Closed walks for free fermions on the infinite trellis lattice

Each site has one fermion mode, and the number of particles is free. Letters name the sites of a cell, subscripts give the cell's coordinates, and H is the sum of h over all translations. Enclose the ground-state energy per cell, e₀, for
  (a) h = (−a₀₀†a₁₀ − b₀₀†b₁₀ − a₀₀†b₀₀ − 2b₀₀†a₀₁ − 2b₀₀†a₁₁ + h.c.) + a₀₀†a₀₀ + b₀₀†b₀₀
  (b) h = (−a₀₀†a₁₀ − b₀₀†b₁₀ − a₀₀†b₀₀ − b₀₀†a₀₁ − b₀₀†a₁₁ + h.c.) + 2a₀₀†a₀₀ + 2b₀₀†b₀₀
  (c) h = (−2a₀₀†a₁₀ − 2b₀₀†b₁₀ − a₀₀†b₀₀ − b₀₀†a₀₁ − b₀₀†a₁₁ + h.c.) + a₀₀†a₀₀ + b₀₀†b₀₀
  (d) h = (−a₀₀†a₁₀ − b₀₀†b₁₀ + a₀₀†b₀₀ − b₀₀†a₀₁ − b₀₀†a₁₁ + h.c.)

Bounds, including intermediate ones, are rounded outwards (lower ones down, upper ones up). Percentages come from the rounded numbers as printed.

(a) Let T be the one-particle matrix, with traces per cell. Filling its negative levels gives e₀ = (tr T − S)/2, with S = tr |T|. S is bounded through the traces of powers of T, which are sums over closed walks. Here tr T = 2. Applied to each site's unit vector, T, T² and T³ give the nonzero amplitudes (with × marking repeats)
  site a (and b, in another order): {−2 ×2, −1 ×3, 1}, {−2, 1 ×2, 2 ×8, 4 ×2, 12}, {−34 ×2, −26, −21 ×2, −9 ×2, −8, −6 ×6, −4 ×2, −3 ×2, −2 ×6, −1 ×2, 10}
Their squared norms add up to tr T² = 2·12 = 24, tr T⁴ = 2·214 = 428 and tr T⁶ = 2·4488 = 8976. By Hölder's inequality, √((tr T²)³/tr T⁴) ≤ S ≤ √(n tr T²) for n sites. That is √(24³/428) ≤ S ≤ √(2·24), or 5.6832 ≤ S ≤ 6.9283.

By the rows' sums of absolute values, every level has a size x between 0 and 8. Sum over the levels a polynomial that is nonnegative there, and whose only odd power is x:
  (x − 3)²(8 − x)(x + 14) = −x⁴ + 139x² − 726x + 1008, so S ≤ (−428 + 139·24 + 1008·2)/726 = 2462/363 ≤ 6.7824
  (x² − 7x + 11)²(x² + 14x + 60) = x⁶ − 65x⁴ + 2225x² − 7546x + 7260, so S ≤ (8976 − 65·428 + 2225·24 + 7260·2)/7546 ≤ 6.5036
  x(x − 4)²(8 − x)(x² + 16x + 72) = −x⁶ + 104x⁴ − 3712x² + 9216x, so S ≥ (8976 − 104·428 + 3712·24)/9216 = 3347/576 ≥ 5.8107
Finally, e₀ = (2 − S)/2.

Hence −2.2518 ≤ e₀ ≤ −1.9053, a gap of 12% of the upper bound's depth below the spectrum's mean (at 1). A grid of wavevectors gives −2.166 (uncertified).

(b) Here tr T = 4. Applied to each site's unit vector, T, T² and T³ give the nonzero amplitudes
  site a (and b): {−1 ×5, 2}, {−4, −3 ×2, −2 ×2, 1 ×6, 2 ×4, 9}, {−23, −18 ×2, −11 ×2, −3 ×8, −2, −1 ×6, 3 ×6, 8 ×2, 10 ×2, 32}
So tr T² = 2·9 = 18, tr T⁴ = 2·145 = 290 and tr T⁶ = 2·2907 = 5814. By Hölder's inequality, √(18³/290) ≤ S ≤ √(2·18), or 4.4844 ≤ S ≤ 6.

Now x ≤ 7:
  (x − 3)²(7 − x)(x + 13) = −x⁴ + 118x² − 600x + 819, so S ≤ (−290 + 118·18 + 819·2)/600 = 434/75 ≤ 5.7867
  (x² − 7x + 10)²(x² + 14x + 59) = x⁶ − 68x⁴ + 2211x² − 6860x + 5900, so S ≤ (5814 − 68·290 + 2211·18 + 5900·2)/6860 = 9423/1715 ≤ 5.4945
Finally, e₀ = (4 − S)/2.

Hence −0.7473 ≤ e₀ ≤ −0.2422, a gap of 23% of the upper bound's depth below the spectrum's mean (at 2). A grid of wavevectors gives −0.647.

(c) Here tr T = 2. Applied to each site's unit vector, T, T² and T³ give the nonzero amplitudes
  site a (and b): {−2 ×2, −1 ×3, 1}, {−3 ×2, −2, 1 ×4, 2 ×2, 4 ×6, 12}, {−45 ×2, −32, −20 ×2, −12 ×4, −8 ×2, −6 ×4, −3 ×4, −2, −1 ×6, 6 ×2, 10 ×2, 22}
So tr T² = 2·12 = 24, tr T⁴ = 2·274 = 548 and tr T⁶ = 2·7524 = 15048. By Hölder's inequality, √(24³/548) ≤ S ≤ √(2·24), or 5.0225 ≤ S ≤ 6.9283.

Now x ≤ 8:
  (x − 3)²(8 − x)(x + 14) = −x⁴ + 139x² − 726x + 1008, so S ≤ (−548 + 139·24 + 1008·2)/726 = 2402/363 ≤ 6.6171
  (x² − 7x + 10)²(x² + 14x + 59) = x⁶ − 68x⁴ + 2211x² − 6860x + 5900, so S ≤ (15048 − 68·548 + 2211·24 + 5900·2)/6860 ≤ 6.2170
Finally, e₀ = (2 − S)/2.

Hence −2.1085 ≤ e₀ ≤ −1.5112, a gap of 24% of the upper bound's depth below the spectrum's mean (at 1). A grid of wavevectors gives −1.939.

(d) Here tr T = 0. Applied to each site's unit vector, T, T² and T³ give the nonzero amplitudes
  site a (and b): {−1 ×4, 1}, {−2 ×2, −1 ×4, 1 ×4, 2 ×4, 5}, {−12 ×2, −11 ×2, −6, −4 ×2, −3 ×4, −1 ×4, 1 ×2, 2 ×3, 3 ×10, 11}
So tr T² = 2·5 = 10, tr T⁴ = 2·57 = 114 and tr T⁶ = 2·863 = 1726. By Hölder's inequality, √(10³/114) ≤ S ≤ √(2·10), or 2.9617 ≤ S ≤ 4.4722.

Now x ≤ 5:
  (x − 2)²(5 − x)(x + 9) = −x⁴ + 57x² − 196x + 180, so S ≤ (−114 + 57·10 + 180·2)/196 = 204/49 ≤ 4.1633
  (x² − 6x + 7)²(x² + 12x + 43) = x⁶ − 51x⁴ + 1191x² − 3024x + 2107, so S ≤ (1726 − 51·114 + 1191·10 + 2107·2)/3024 = 1003/252 ≤ 3.9802
  x(x − 3)²(5 − x)(11x² + 121x + 384) = −11x⁶ + 518x⁴ − 9531x² + 17280x, so S ≥ (11·1726 − 518·114 + 9531·10)/17280 ≥ 3.1969
Finally, e₀ = −S/2.

Hence −1.9901 ≤ e₀ ≤ −1.5984, a gap of 25% of the upper bound's depth below the spectrum's mean (at 0). A grid of wavevectors gives −1.847.